The dipole moment μ_z of XeF⁺ from density matrices under an energy cap

XeF⁺ has a bond of 1.88 Å, with z pointing from Xe to F. Ĥ is the Coulomb Hamiltonian of 10 electrons (24 more are frozen) in 8 orbitals: 3π⁴ 7σ² 4π⁴ of Hartree–Fock (RHF) in def2-TZVP (whose core potential replaces a further 28 electrons, not counted in the labels), and the span of their 3 most occupied MP2 natural virtuals. Its rounded integrals define a finite-basis problem, not the continuum one. Energies are in mEh, with totals counted from E(RHF) = −427.278 Eh. The Fock levels are 3π −979, 7σ −945, 4π −774, 8σ −131 and 5π 731. Percentages are uncertified weights of vectors in excitations i → a of the RHF determinant (only the largest are listed).

ψ is the lowest of 326 ¹A₁ states (in C₂v), and A is the dipole moment μ_z, Σqz over all charges q, about the centre of nuclear charge (in D). Operators are projected on these states. Enclose ⟨A⟩ in ψ by semidefinite programs over the 337 elements of the one- and two-electron density matrices, given the electron number N, the spin S and an upper bound U on the energy. Bounds are rounded outwards. Widths are taken from the printed bounds; other table entries, intermediate steps and diagnostics use unrounded values.

The one-electron matrix of A has the rounded eigenvalues −7.76 (×2), −7.1, −5.17 (×2), 0.93, 1.9 (×2), and the frozen electrons add 30.45. Filling the unrounded ones from either end with 5 pairs gives A₋ = −35.6 ≤ A ≤ A₊ = 19.3. Shell by shell, RHF gives 30.447 (frozen electrons) − 4×6.933 (3π) − 2×4.049 (7σ) + 4×0.799 (4π) ≈ −2.19. Every state has ⟨O†O⟩ ≥ 0 for O ~ aa (D), a†a† (Q) and a†a (G), and ⟨O†O + OO†⟩ ≥ 0 for aaa (T1) and a†aa (T2). For O ~ a†a that keep its spin and spatial symmetry, the eigenstate ψ also obeys 7 Brillouin equations ⟨[Ĥ, O]⟩ = 0 (B) and, being the lowest, stability, ⟨[O†, [Ĥ, O]]⟩ ≥ 0 (St). So ⟨A⟩ lies between the extremes of A over all density matrices that pass these tests and have ⟨Ĥ⟩ ≤ U; no gap is needed. With U = −96.87, from full CI, verified dual solutions give these intervals, whose widths are in units of 0.140, the distance from RHF's −2.188 to the uncertified true −2.048:
conditions | largest block | seconds | energy ≥ | ⟨A⟩ | width
D and occupations ≤ 2 | 15 | 0.33 | −7949 | [−28.3, 14.5] | 310
DQ | 15 | 0.27 | −531 | [−9.5, 5.1] | 100
DQG | 22 | 0.57 | −102.4 | [−3.0, −1.1] | 14
DQG + B | 22 | 0.59 | −102.4 | [−2.24, −1.78] | 3.3
DQG + T1 + T2 | 144 | 10 | −97.12 | [−2.24, −1.85] | 2.8
DQG + T1 + T2 + B | 144 | 8.2 | −97.12 | [−2.088, −2.004] | 0.60

B removes 76% of the DQG width. It cannot raise the energy bound, since the relaxed set is closed under orbital rotations. T1 and T2 take the distance from that bound to U from 5.53 to 0.25, for which a square-root law predicts a width of 1.9×√(0.25/5.53) ≈ 0.40; it is 0.39. Keeping occupations between 0 and 2, DQG + B gives [−2.26, −1.70] without D, [−2.5, −1.3] without Q and [−5.8, 3.2] without G.

On states of this N and S, with the squares O†O sorted by O's spin, the DQG certificates read, with rounded multipliers, A + 3.0 ⪰ 0.0818(U − Ĥ) + squares, whose mean in ψ includes 73% from singlet G, 11% from triplet G and 8.6% from singlet Q; and −1.1 − A ⪰ 0.0826(U − Ĥ) + squares, whose mean in ψ includes 74% from singlet G, 10% from triplet G and 6.9% from singlet Q. DQG's extreme one-electron density matrices (uncertified) differ most in:
element | of A | at the minimum | in ψ | at the maximum
7σ–8σ | 3.9 | −0.095 | −0.002 | 0.098
4π–5π | 1.86 | −0.026 | −0.004 | 0.013
3π–5π | 0.17 | 0.035 | 0.015 | −0.003
8σ | −2.12 | 0.065 | 0.056 | 0.077
The minimum has |⟨[Ĥ, O]⟩| = 170 for the rotation of 7σ into 8σ, and a violated doublet T2 condition, led by a†(3π) a(3π) a(5π). The maximum has |⟨[Ĥ, O]⟩| = 180 for the rotation of 7σ into 8σ, and a violated doublet T2 condition, led by a†(7σ) a(8σ) a(3π).

Looser caps give these intervals, beside the extremes over genuine states under the same cap:
cap U | all ¹A₁ states (uncertified) | DQG | DQG + B | DQG + B + St
none | – | [−35.6, 19.3] | [−34.0, 19.2] | [−14.1, 6.7]
0 (RHF) | [−5.8, 1.8] | [−5.9, 2.0] | [−3.2, −0.4] | [−3.2, −0.4]
−92.5 (CISD) | [−2.9, −1.2] | [−3.3, −0.8] | [−2.31, −1.68] | [−2.31, −1.68]
−96.87 (full CI) | [−2.079, −2.017] | [−3.0, −1.1] | [−2.24, −1.78] | [−2.24, −1.78]

Under the RHF and CISD caps, DQG + B gives a narrower interval than perfect knowledge of which density matrices belong to states would. With no cap, B and St leave 38% of DQG's interval, and B alone 97%. The RHF value, −2.1877, is first excluded by DQG + T1 + T2 + B, and that proves that correlation in this space raises ⟨A⟩ by 0.099 to 0.184 D. ⟨A⟩ is negative, as DQG is the first to prove.